Certified correlations of the spin-½ Heisenberg period-three chain

Each cell n ∈ ℤ has spins aₙ, bₙ and cₙ of length ½ (ħ = 1), and

H = Σₙ [aₙ·bₙ + 0.5 bₙ·cₙ + 0.75 cₙ·aₙ₊₁].

Bound the mean of O = bₙ·aₙ₊₁, averaged over n, in every ground state, and then other correlations.

Bounds, including those on probabilities, are rounded outwards (lower ones down, upper ones up). Widths and probabilities come from the printed bounds.

The spectrum of O runs from −0.75 to 0.25. A matrix-product state of bond dimension χ = 48 has energy at most U = −1.0214 per cell. A ground state of H is a trial state for H + tΣₙO, so if that operator's energy is at least L(t), then t⟨O⟩ ≥ L(t) − U.

For t = 0.5, that operator is the sum of the translates of

K = 0.3 a₁·b₁ + 0.7 a₂·b₂ + 0.5 b₁·c₁ + 0.75 c₁·a₂ + 0.5 b₁·a₂.

The sectors of K begin at −1.01201 for total spin ½, −0.638 for 3/2 and 0.6875 for 5/2. So ⟨O⟩ ≥ (−1.013 + 1.0214)/0.5 ≥ 0.016.

For t = −1, take

K = 0.46 a₂·b₂ + 0.54 a₃·b₃ + 0.32 b₂·c₂ + 0.18 b₃·c₃ + 0.22 c₁·a₂ + 0.53 c₂·a₃ − b₂·a₃.

The sectors of K begin at −1.24203 for total spin ½, −1.057 for 3/2, −0.523 for 5/2 and 0.3125 for 7/2. So ⟨O⟩ ≤ (−1.243 + 1.0214)/(−1) ≤ 0.222.

Averaged over translations, any state's density matrix on the consecutive sites a₁, b₁, c₁, a₂, b₂, c₂, a₃, b₃, c₃, a₄, b₄ (written a₁…b₄) has equal marginals on its first and last eight spins. Minimizing the energy over all such matrices, at round values of t picked with hindsight from the optimization below, gives:

t | L(t) | ⟨O⟩
−1 | −1.214 | ≤ 0.193
−0.5 | −1.115 | ≤ 0.188
−0.2 | −1.0622 | ≤ 0.204
0.2 | −1.0073 | ≥ 0.070
0.5 | −0.985 | ≥ 0.072
1 | −1.010 | ≥ 0.011

With t optimized for each side, and shown rounded, the interval closes as follows. Each row rests on separate certificates, which are not printed. Widths are fractions of the operator's spectral range.

best cluster tried of each length, by L(0) | L(0) | best t (lower, upper) | ⟨O⟩ | width | time
a₁…b₂ | −1.068 | 0.518, −2.5 | 0.019 to 0.243 | 22% | 0.04 s
a₁…c₂ | −1.068 | 0.518, −2.5 | 0.019 to 0.243 | 22% | 0.05 s
c₁…c₃ | −1.043 | 0.36, −0.84 | 0.061 to 0.218 | 16% | 0.07 s
c₁…a₄ | −1.041 | 0.408, −0.78 | 0.067 to 0.217 | 15% | 0.1 s
c₁…b₄ | −1.035 | 0.363, −0.58 | 0.077 to 0.196 | 12% | 0.3 s
b₁…b₄ | −1.035 | 0.362, −0.56 | 0.078 to 0.195 | 12% | 0.6 s
a₁…b₄ | −1.033 | 0.34, −0.51 | 0.080 to 0.187 | 11% | 3 s

Without any U, a₁…b₄ allows −0.75 to 0.25; with U = −0.562 (χ = 1), −0.423 to 0.25; with U = −0.991 (χ = 2), 0.016 to 0.221; with U = −1.0175 (χ = 4), 0.069 to 0.194.

The same method bounds other means. The last two columns, from the density matrix that gives L(0) and from the trial state, are uncertified.

operator | spectral range | proved on a₁…b₄ | width | at L(0) | trial state
aₙ·bₙ | 1 | −0.601 to −0.464 | 14% | −0.536 | −0.538
bₙ·cₙ | 1 | −0.431 to −0.283 | 15% | −0.359 | −0.343
cₙ·aₙ₊₁ | 1 | −0.497 to −0.343 | 15% | −0.422 | −0.416
aₙ·cₙ | 1 | 0.134 to 0.219 | 8.5% | 0.182 | 0.174
bₙ·aₙ₊₁ | 1 | 0.080 to 0.187 | 11% | 0.138 | 0.130
cₙ·bₙ₊₁ | 1 | 0.180 to 0.243 | 6.3% | 0.219 | 0.216
aₙ·aₙ₊₁ | 1 | −0.173 to −0.036 | 14% | −0.104 | −0.095
bₙ·bₙ₊₁ | 1 | −0.226 to −0.071 | 16% | −0.148 | −0.134
cₙ·cₙ₊₁ | 1 | −0.328 to −0.164 | 16% | −0.249 | −0.224

These averages over n have consequences. The spins aₙ and bₙ are entangled for at least some n, as −0.464 < −0.25, the limit for separable states, and form a singlet with mean probability 71.4 to 85.1%. The spins bₙ and cₙ are entangled for at least some n, as −0.283 < −0.25, and form a singlet with mean probability 53.3 to 68.1%. The spins cₙ and aₙ₊₁ are entangled for at least some n, as −0.343 < −0.25, and form a singlet with mean probability 59.3 to 74.7%.